Sums of squares for the XY chain in a transverse field

Each site n ∈ ℤ has a spin ½, with Pauli matrices Xₙ, Yₙ, Zₙ, and

H = Σₙ [−XₙXₙ₊₁ − 0.5 YₙYₙ₊₁ − 0.25 Zₙ].

Bound the ground-state energy per site, e, by writing H as a constant plus squares.

Bounds are rounded outwards (lower ones down, upper ones up), but values after ≈ are rounded to the nearest. Gaps come from the printed numbers.

Term by term, e ≥ −1.75. Anticommuting terms do better: (−X₁X₂ − 0.5Y₂Y₃ − 0.25Z₂)² = 1.3125, so e ≥ −√1.3125 ≥ −1.146.

A square A†A has a nonnegative mean, and a Pauli string's lies in [−1, 1]. Write ≃ for equality once summed over translates.
A = 1 + 3Z₁ − 7Z₂ − 3Z₃ + 6iX₁Y₂ − 3iY₁X₂ has A†A = 113 + 6Z₁ − 14Z₂ − 6Z₃ − 102X₁X₂ − 78Y₁Y₂ − 78Z₁Z₂ + 42Z₂Z₃ − 18Z₁Z₃ ≃ 113 − 14Z₁ − 102X₁X₂ − 78Y₁Y₂ − 36Z₁Z₂ − 18Z₁Z₃.
B = 2 − 9Z₂ − 4Z₃ − 2Z₄ + 8iX₁Y₂ − iY₁X₂ has B†B = 170 − 36Z₂ − 16Z₃ − 8Z₄ − 144X₁X₂ − 18Y₁Y₂ − 16Z₁Z₂ + 72Z₂Z₃ + 16Z₃Z₄ + 36Z₂Z₄ ≃ 170 − 60Z₁ − 144X₁X₂ − 18Y₁Y₂ + 72Z₁Z₂ + 36Z₁Z₃.
The summand of H is then ≃ (1/174) A†A + (1/348) B†B − 33/29 + (1/348) Z₁, so e ≥ −33/29 − 1/348 = −397/348 ≈ −1.1408.

Matrix-product states of bond dimension χ give e ≤ −1.0750 (χ = 2) and −1.0759 (χ = 4 to 32). From its unrounded means, the best has ⟨A†A⟩ = 5.52 and ⟨B†B⟩ = 10.4. With their weights these contribute 0.0317 + 0.0299 = 0.0616 to its excess of about 0.0649 over −397/348, and the leftover strings the rest. The best product state found has −1.0156, which puts the correlation energy at about 0.0603. Gaps to −1.0759 below are fractions of that.

A semidefinite program finds the best squares built from all strings, of limited length, in a window of sites, with leftover terms of H bounded by their size:

most factors | most sites spanned | window | strings | e ≥ | gap | time
1 | 1 | 4 | 13 | −1.50001 | 703% | 0.01 s
1 | 1 | 12 | 37 | −1.50001 | 703% | 0.02 s
2 | 2 | 4 | 40 | −1.121 | 75% | 0.02 s
2 | 2 | 10 | 112 | −1.097 | 35% | 0.1 s
2 | 3 | 6 | 100 | −1.093 | 28% | 0.08 s
3 | 3 | 4 | 112 | −1.121 | 75% | 0.06 s
3 | 3 | 6 | 208 | −1.0849 | 15% | 0.5 s
2 | 3 | 10 | 184 | −1.088 | 20% | 0.4 s
3 | 3 | 8 | 304 | −1.0792 | 5.5% | 3 s
3 | 4 | 6 | 397 | −1.0849 | 15% | 2 s

So −1.0792 ≤ e ≤ −1.0759. The lower bound comes from the row (3, 3, 8), by a separate certificate that is not printed.

uncertified mean | best row's optimum | trial state
XₙXₙ₊₁ | 0.915 | 0.924
YₙYₙ₊₁ | 0.280 | 0.253
Zₙ | 0.098 | 0.100
ZₙZₙ₊₁ | −0.246 | −0.224
ZₙZₙ₊₂ | 0.005 | 0.006